The hyperfine ground state of a donor with 33 nuclei

A spin 1/2, S₁, has H = Σ A S₁·I (model values, MHz) with 1 × ⁷⁵As (I = 3/2, A = 24), 2 × ²⁹Si (I = 1/2, A = 15), 6 × ²⁹Si (I = 1/2, A = 12), 12 × ²⁹Si (I = 1/2, A = 6) and 12 × ²⁹Si (I = 1/2, A = 5). Bound the lowest energy E₀.

Bounds are rounded outwards (lower ones down, upper ones up), term by term in the sums for δ. Errors come from the printed bounds.

E₀ is at least the sum of the minima of H's parts, and for spins a ≤ b a dot product lies between −a(b+1) and ab. Nucleus by nucleus, E₀ ≥ −24×(1/2)×(3/2 + 1) − 2×15×(1/2)×(1/2 + 1) − 6×12×(1/2)×(1/2 + 1) − 12×6×(1/2)×(1/2 + 1) − 12×5×(1/2)×(1/2 + 1) = −205.5.

Call the groups' total spins S₂ to S₆. A star of bonds has no sign problem, so by Perron–Frobenius the ground state has each at its largest size, K = 3/2 for S₂, 2×1/2 = 1 for S₃, 6×1/2 = 3 for S₄, 12×1/2 = 6 for S₅ and 12×1/2 = 6 for S₆. Lieb–Mattis gives its total spin, S = |3/2 + 1 + 3 + 6 + 6 − 1/2| = 17. The collinear state gives E₀ ≤ −(1/2)×(24×3/2 + 15×1 + 12×3 + 6×6 + 5×6) = −76.5, and group by group E₀ ≥ −24×(1/2)×(3/2 + 1) − 15×(1/2)×(1 + 1) − 12×(1/2)×(3 + 1) − 6×(1/2)×(6 + 1) − 5×(1/2)×(6 + 1) = −107.5.

Slice the couplings into nested layers, each with one coupling to a sum of spins S(…):
  9 S₁·S₂ ≥ −9×(1/2)×(3/2 + 1) = −11.25
  3 S₁·S(2,3) ≥ −3×(1/2)×(5/2 + 1) = −5.25
  6 S₁·S(2,3,4) ≥ −6×(1/2)×(11/2 + 1) = −19.5
  S₁·S(2,3,4,5) ≥ −1×(1/2)×(23/2 + 1) = −6.25
  5 S₁·S(2…6) ≥ −5×(1/2)×(35/2 + 1) = −46.25
So E₀ ≥ −88.5.

For spin 1/2 and A > 0 the ground state has every group up and the central spin down, mixed with single flip-flops. Its energy is −ΣAK/2 − δ, where the secular equation reads δ = Σ A²K/(2ΣAK + 2δ − A). Here 2ΣAK = 306 and A²K = 24²×3/2 = 864, 15²×1 = 225, 12²×3 = 432, 6²×6 = 216, 5²×6 = 150. The right side falls with δ, so upper and lower bounds alternate, starting from half the largest A:
  δ ≤ 12 gives δ ≥ 864/306 + 225/315 + 432/318 + 216/324 + 150/325 ≥ 2.823 + 0.714 + 1.358 + 0.666 + 0.461 = 6.022
  δ ≥ 6.022 gives δ ≤ 864/294.044 + 225/303.044 + 432/306.044 + 216/312.044 + 150/313.044 ≤ 2.939 + 0.743 + 1.412 + 0.693 + 0.48 = 6.267
  δ ≤ 6.267 gives δ ≥ 864/294.534 + 225/303.534 + 432/306.534 + 216/312.534 + 150/313.534 ≥ 2.9334 + 0.7412 + 1.4093 + 0.6911 + 0.4784 = 6.2534
  δ ≥ 6.2534 gives δ ≤ 864/294.5068 + 225/303.5068 + 432/306.5068 + 216/312.5068 + 150/313.5068 ≤ 2.9338 + 0.7414 + 1.4095 + 0.6912 + 0.4785 = 6.2544
So E₀ ≥ −(306/4 + 6.2544) = −82.7544, and E₀ ≤ −82.7534.

From above, couple spins of sizes a and b to c (a ⊗ b → c), step by step. In a coupled state Sᵢ acts as gᵢS(X) (projection theorem), with g = 1 at first. Joining X to Y adds the energy G times the product S(X)·S(Y), where G = Σ A gᵢgⱼ over the bonds between them:
  Align S(2…6) to 35/2: g = 2/35 for spin 1, 3/35 for spin 3/2, 6/35 for spin 3 and 12/35 for spin 6.
  S₁ with S(2…6), 1/2 ⊗ 35/2 → 17: product (306 − 0.75 − 323.75)/2 = −9.25, G = 24×(3/35) + 15×(2/35) + 12×(6/35) + 6×(12/35) + 5×(12/35) = 306/35, energy −5661/70.
So E₀ ≤ −5661/70, with S = 17.

Diagonalizing 6 states certifies −82.7541 ≤ E₀ ≤ −82.7540 MHz. Measured from the upper end, and relative to the 6.254 that it gains below the collinear state, the errors are 1963% for nuclei, 396% for groups, 92% for layers, <0.01% for δ's lower bound on E₀ and 30% for the coupled state. At total Sᶻ = 17, ⟨Sᶻ⟩ ≈ −0.460 for S₁, 1.481 for S₂, 0.995 for S₃, 2.991 for S₄, 5.996 for S₅ and 5.997 for S₆.